Weighted cluster bounds for the two-orbital Hubbard model on the simple hexagonal lattice at n = 2

Spin-½ electrons move on an infinite three-dimensional lattice. Each site i also has a second orbital, labelled i′. The bond vectors, in the lattice basis, are of two types:
  α: (1,0,0), (0,1,0), (1,1,0)
  β (between layers): (0,0,1)
Each site has eight bonds.

  H = Σ_bonds [−t T_ij − t′ T_i′j′] + Σ_sites [U d_i + U₂ d_i′ + U′ n_i n_i′],

with T_ij = Σ_σ (c†_iσ c_jσ + h.c.), n_i = n_i↑ + n_i↓ and d_i = n_i↑ n_i↓. Here t = 1, t′ = 0.2, U = 4, U₂ = 4 and U′ = 4. There are n = 2 electrons per site, and e is the ground-state energy per site. How well do clusters of 2 to 4 sites bound e from below?

Bounds are rounded outwards (lower ones down, upper ones up), and levels are rounded down unless marked “about”. Unless stated otherwise, gaps and percentages come from the printed numbers.

Single bonds. Sharing each site's terms equally among its bonds writes H − μ Σ (n_i + n_i′), with μ = 4, as a sum of two-site operators h.
  α, 3 per cell: h = −T_12 − 0.2 T_1′2′ + 0.5(d_1 + d_1′ + d_2 + d_2′) + 0.5(n_1 n_1′ + n_2 n_2′) − 0.5(n_1 + n_1′ + n_2 + n_2′). With N = 0 to 8 electrons the lowest levels are 0, −1.5, −0.75 − 0.25√65 ≥ −2.7656, −3.0066, −3.0274, −2.5066, 0.25 − 0.25√65 ≥ −1.7656, 0 and 2.
  β, 1 per cell: the same h as α.
A cell has ⟨Σ (n_i + n_i′)⟩ = 2, so e ≥ 3 × (−3.0274) − 3.0274 + 4 × 2 = −4.1096.

Upper bounds come from trial states. Uncorrelated sites, filled at random so as to minimize just the on-site terms, have energy 4. A Hartree–Fock state in a tripled cell (local spins up to 0.49 per orbital, hardly any net spin) gives e ≤ 2.6840. Separate rods holding 1/2 of the bonds, in matrix-product states of bond dimension 50, give e ≤ 3.1429. A gap is the distance from a lower bound to 2.6840, relative to the energy 4 − 2.6840 = 1.3160 gained over the uncorrelated sites.

Anderson's clusters. Averaging a ground state over the lattice's symmetries keeps its energy and gives equivalent terms equal means. So if a cluster operator h has the same total coefficient, for each type of term, as one cell of H − μ Σ (n_i + n_i′), then e − 2μ = ⟨h⟩, which is at least the lowest level λ of h over all sectors of particle number and Sᶻ. Each bound has its own best μ, and a cluster's means refer to a mixture of the lowest states of h with the right density. The table gives the lower bound on e when each total is shared equally, and when the shares are optimized. Sites are named by position, so 100 is the site at (1,0,0).
row | sites | shape | bonds | largest sector | equal weights | optimized | gap | seconds
(a) | 000 001 010 | path | 1α 1β | 400 | −2.4769 | −2.1553 | 368% | 0.7
(b) | 000 001 010 011 | 4-ring | 2α 2β | 4900 | −1.8142 | −1.8142 | 342% | 1
(c) | 000 001 010 110 | triangle, one dangling site | 3α 1β | 4900 | −0.4752 | 0.1001 | 196% | 11

Number the sites as listed, from 1. Row (a) has bonds α 13, β 12. In its certificate, at μ = 6, h is the sum over rows of the coefficient times the average of the operators.
operators | equal share | mean at equal shares (uncertified) | optimized coefficient, rounded
d_i, total 4:
  d_1 | 1/3 | 0.23 | 2.57
  d_2 | 1/3 | 0.03 | −0.01
  d_3 | 1/3 | 0.23 | 1.44
d_i′, total 4:
  d_1′ | 1/3 | 0.16 | 2.73
  d_2′ | 1/3 | 0.01 | 0
  d_3′ | 1/3 | 0.16 | 1.27
n_i n_i′, total 4:
  n_1 n_1′ | 1/3 | 0.92 | 2.66
  n_2 n_2′ | 1/3 | 1.00 | −0.01
  n_3 n_3′ | 1/3 | 0.91 | 1.35
n_i, total −6:
  n_1 | 1/3 | 1.00 | −3.94
  n_2 | 1/3 | 1.00 | 0.01
  n_3 | 1/3 | 1.00 | −2.07
n_i′, total −6:
  n_1′ | 1/3 | 1.00 | −4.02
  n_2′ | 1/3 | 1.00 | 0.01
  n_3′ | 1/3 | 1.00 | −1.99
The terms that leave no choice add −3 T_13 − 0.6 T_1′3′ − T_12 − 0.2 T_1′2′.
With 0, 1, 2, … electrons the lowest levels are about 0.00, −6.25, −11.41, −13.21, −14.154, −14.154, −14.156, −14.160, −14.162, −13.22, −11.43, −6.26, 0.00. The proved minimum gives e ≥ −14.1625 + 6 × 2 = −2.1625. A separate certificate, not shown, has less rounded coefficients, and its own minimum over all particle numbers gives −2.1553. Equal weights let ⟨d_3⟩ exceed ⟨d_2⟩ by 0.20, and the optimum brings both to about 0.23.

Reweighting (a) gains 0.3216, or 6.2% of its gap at equal weights. By the unrounded bounds of separate runs, reweighting only d_i with d_i′ gives under 1% of that gain, only n_i n_i′ gives under 1% and only n_i with n_i′ gives under 1%. Reweighting all but d_i with d_i′ gives under 1%, all but n_i n_i′ gives 10% and all but n_i with n_i′ gives 20%.

The gap 4.8393 of (a) splits among the terms of H by the difference of their uncertified means:
term | coefficient per site | mean in the bound | in the best trial state | part of the gap
T_ij on α bonds | −3 | 1.850 | 0.557 | 3.879
T_i′j′ on α bonds | −0.6 | 1.684 | 0.143 | 0.925
T_ij on β bonds | −1 | 0.605 | 0.586 | 0.019
T_i′j′ on β bonds | −0.2 | 0.444 | 0.143 | 0.060
d_i | 4 | 0.226 | 0.250 | 0.096
d_i′ | 4 | 0.145 | 0.014 | −0.524
n_i n_i′ | 4 | 0.904 | 1.000 | 0.384

Result: 0.1001 ≤ e ≤ 2.6840, a gap of 196%. The lower bound comes from row (c), by a separate certificate that is not shown.